Testing six moments of two qubits

X, Y, Z are Pauli matrices. Does any state have these means?
  (a) ⟨X₁⟩ = −0.2, ⟨Z₂⟩ = 0, ⟨X₁X₂⟩ = 0.6, ⟨Y₁Y₂⟩ = −1, ⟨Z₁X₂⟩ = 0.8, ⟨Z₁Z₂⟩ = 0.6
  (b) ⟨X₁⟩ = 0.6, ⟨Z₂⟩ = −0.6, ⟨X₁X₂⟩ = 0, ⟨Y₁Y₂⟩ = −0.8, ⟨Z₁X₂⟩ = 0.8, ⟨Z₁Z₂⟩ = 0
  (c) ⟨X₁⟩ = 0, ⟨Z₂⟩ = 0, ⟨X₁X₂⟩ = −0.4, ⟨Y₁Y₂⟩ = −1, ⟨Z₁X₂⟩ = −0.8, ⟨Z₁Z₂⟩ = −0.6
  (d) ⟨X₁⟩ = −0.6, ⟨Z₂⟩ = 0.1, ⟨X₁X₂⟩ = 1, ⟨Y₁Y₂⟩ = 0.2, ⟨Z₁X₂⟩ = −0.4, ⟨Z₁Z₂⟩ = 0

(a) For A = x₁·X₁ + x₂·X₂ + x₃·X₁Z₂ + x₄·iZ₁Y₂ + x₅·Y₁Y₂ with real x, every state has ⟨A†A⟩ = xᵀMx ≥ 0. Here Mᵢⱼ is the real part of ⟨Oᵢ†Oⱼ⟩, for the operators O in A:
  M₁₁ = 1; M₁₂ = ⟨X₁X₂⟩; M₁₃ = ⟨Z₂⟩; M₁₄ = ⟨Y₁Y₂⟩; M₁₅ = 0
  M₂₂ = 1; M₂₃ = 0; M₂₄ = −⟨Z₁Z₂⟩; M₂₅ = 0
  M₃₃ = 1; M₃₄ = 0; M₃₅ = ⟨Z₁X₂⟩
  M₄₄ = 1; M₄₅ = −⟨X₁⟩
  M₅₅ = 1
With the given numbers, M = [[1, 0.6, 0, −1, 0], [0.6, 1, 0, −0.6, 0], [0, 0, 1, 0, 0.8], [−1, −0.6, 0, 1, 0.2], [0, 0, 0.8, 0.2, 1]]. No principal 2 × 2 minor is negative. Completing squares,
  5xᵀMx = (1/5)(5x₃ + 4x₅)² + (1/45)(5x₄ + 9x₅)² + (1/5)(5x₁ + 3x₂ − 5x₄)² + (16/5)x₂² − (5/9)x₄².

The squared forms are independent, so a negative coefficient makes xᵀMx negative for some x, and no state has these means. For example, A = 2X₁ + X₁Z₂ + 2iZ₁Y₂ − Y₁Y₂ demands 10 + 4⟨Z₂⟩ + 8⟨Y₁Y₂⟩ − 2⟨Z₁X₂⟩ + 4⟨X₁⟩ ≥ 0, but 10 + 8·(−1) − 2·0.8 + 4·(−0.2) = −0.4.

(b) With the given numbers, M = [[1, 0, −0.6, −0.8, 0], [0, 1, 0, 0, 0], [−0.6, 0, 1, 0, 0.8], [−0.8, 0, 0, 1, −0.6], [0, 0, 0.8, −0.6, 1]]. Completing squares,
  5xᵀMx = 5x₂² + (1/5)(5x₁ − 3x₃ − 4x₄)² + (1/5)(−4x₃ + 3x₄ − 5x₅)².

No square has a negative coefficient, which proves nothing by itself. But the means are those of |↑↑⟩ + 2|↑↓⟩ − |↓↑⟩ + 2|↓↓⟩ (with Z = 1 on ↑), of squared norm 10.

(c) With the given numbers, M = [[1, −0.4, 0, −1, 0], [−0.4, 1, 0, 0.6, 0], [0, 0, 1, 0, −0.8], [−1, 0.6, 0, 1, 0], [0, 0, −0.8, 0, 1]]. Completing squares,
  5xᵀMx = (1/5)(5x₃ − 4x₅)² + (9/5)x₅² + (1/5)(5x₁ − 2x₂ − 5x₄)² + (1/105)(21x₂ + 5x₄)² − (5/21)x₄².

No state has these means: A = 3X₁ − X₂ + 3iZ₁Y₂ demands 19 − 6⟨X₁X₂⟩ + 18⟨Y₁Y₂⟩ + 6⟨Z₁Z₂⟩ ≥ 0, but 19 − 6·(−0.4) + 18·(−1) + 6·(−0.6) = −0.2.

(d) With the given numbers, M = [[1, 1, 0.1, 0.2, 0], [1, 1, 0, 0, 0], [0.1, 0, 1, 0, −0.4], [0.2, 0, 0, 1, 0.6], [0, 0, −0.4, 0.6, 1]]. Completing squares,
  10xᵀMx = 10(x₁ + x₂)² + (2/5)(x₁ + 5x₄ + 3x₅)² + (1/10)(x₁ + 10x₃ − 4x₅)² + (2/15)(−x₁ + 6x₅)² − (19/30)x₁².

No state has these means: A = 3X₁ − 3X₂ − iZ₁Y₂ demands 19 − 18⟨X₁X₂⟩ − 6⟨Y₁Y₂⟩ − 6⟨Z₁Z₂⟩ ≥ 0, but 19 − 18 − 6·0.2 = −0.2.